Sum-rule bounds on the Van Vleck susceptibility of arsine

Arsine, AsH₃, has three equal bonds from As, spaced evenly about the z axis at the polar angle ∠HAsz, one of them in the yz plane. It has As–H = 1.53 Å and ∠HAsz = 56°. Ĥ is the Coulomb Hamiltonian of 8 electrons (28 more are frozen) in 8 orbitals: 7a₁² 5e⁴ 8a₁² of Hartree–Fock (RHF) in aug-cc-pVDZ, and the 4 virtual combinations spanning their coupled response to a magnetic field along z. Its rounded integrals define a finite-basis problem, not the continuum one. Energies are in Eh, with totals counted from E(RHF) = −2235.900 Eh. The Fock levels are 7a₁ −0.830 (68% on As), 5e −0.492 (57% on H), 8a₁ −0.382 (84% on As), v₁ 0.266, v₂ 0.459 and v₃ 1.774. Percentages are uncertified weights of orbitals on sets of like atoms and, below, of vectors in excitations i → a of the RHF determinant (only the largest are listed).

ψ is the lowest of 900 ¹A′ states (in Cs). An excited state n, at ω above it, has strength s = |⟨n|L_z|ψ⟩|², with the electrons' angular momentum taken about the centre of nuclear charge. Bound ξ_zz = ½Σs/ω in atomic units, from the sums m_k = Σsωᵏ, which are expectation values in ψ, and a sharp floor under ω. Bounds are rounded outwards. Widths are taken from the printed bounds; other table entries, intermediate steps and diagnostics use unrounded values.

L_z takes ψ into 864 excited ¹A″ states, as 78% 5e → v₁, 8.1% 7a₁ → v₃ and 6.2% 8a₁ → v₃. The lowest (96% 8a₁ → v₁) has ω ≥ Δ = 0.387. Both ψ and Δ come from an untimed diagonalization, and are then verified. The sums are m₀ = 4.47162, m₁ = 3.10766, m₂ = 3.53938 and m₃ = 6.04430. Putting every ω at Δ gives Unsöld's ξ_zz ≤ ½m₀/Δ = 2.2358/0.387 ≈ 5.78. The mean is a₁ = m₁/m₀ = 0.69497, so by convexity ξ_zz ≥ 2.2358/0.69497 ≈ 3.21. With the variance b₁² = m₂/m₀ − a₁² ≈ 0.30853, the worst case is a 2×2 matrix with elements a₁, b₁ and a* that has one level at Δ. That needs a* = 0.387 + 0.30853/(0.69497 − 0.387) ≈ 1.389, so ξ_zz ≤ 2.2358/(0.69497 − 0.30853/1.389) ≈ 4.73. From m₃ the true element is a₂ ≈ 1.903, and 2.2358/(0.69497 − 0.30853/1.903) ≈ 4.19 is a lower bound again. In general the sums through m_2k fix k Lanczos steps, and ξ_zz = ½m₀/(a₁ − b₁²/(a₂ − b₂²/…)). As the derivatives of 1/ω alternate in sign, this is too low when cut off after a_k (Gauss), and too high when closed by the a* that puts a pole at Δ (Radau):
k | a_k | b_k | a* | ξ_zz ≥ | ≤ | width/middle
1 | 0.6950 | 0.5555 | 1.389 | 3.21 | 4.73 | 38%
2 | 1.903 | 0.3116 | 0.5757 | 4.19 | 4.33 | 3.3%
3 | 1.813 | 0.6838 | 0.7648 | 4.233 | 4.254 | 0.49%
4 | 2.059 | 1.164 | 1.435 | 4.2387 | 4.2450 | 0.15%
5 | 3.552 | 1.178 | 1.043 | 4.2402 | 4.2416 | 0.033%
6 | 2.898 | 1.325 | 1.333 | 4.24052 | 4.24091 | 0.0092%

The 6 steps take 6 ms. At k = 2, Gauss puts the rounded strengths 3.882 at 0.478 and 0.590 at 2.120, and Radau 2.084 at 0.387, 1.852 at 0.614 and 0.536 at 2.173. The uncertified spectrum's main lines are 3.64 at 0.462 (98% 5e → v₁), 0.133 at 0.621 (94% 8a₁ → v₂) and 0.296 at 1.889 (95% 8a₁ → v₃). Radau's pole at Δ gives 62% of its bound, but that level is dark. The upper side has 65% of the unrounded slack.

For comparison, coupled Hartree–Fock with all electrons and all of aug-cc-pVDZ gives ξ_zz = 4.41 (uncertified). Adding the diamagnetic term −¼⟨Σ(x² + y²)⟩ = −11.74794 of all electrons to the last row puts the magnetizability along z, in this space and about this origin, in [−7.508, −7.507].

Changing As–H from 1.53 Å, with new orbitals:
As–H | Δ | m₀ | a₁ | b₁ | ξ_zz at k = 1 | at k = 6
1.30 Å | 0.418 | 3.636 | 0.7598 | 0.558 | [2.39, 3.46] | [3.03230, 3.03241]
1.80 Å | 0.355 | 5.425 | 0.6374 | 0.568 | [4.25, 6.43] | [5.9477, 5.9492]
2.10 Å | 0.310 | 6.432 | 0.5938 | 0.587 | [5.41, 8.75] | [8.2354, 8.2395]
2.40 Å | 0.252 | 7.241 | 0.5761 | 0.615 | [6.28, 11.70] | [10.8540, 10.8596]

So ξ_zz rises at each step from 1.30 Å to 2.40 Å.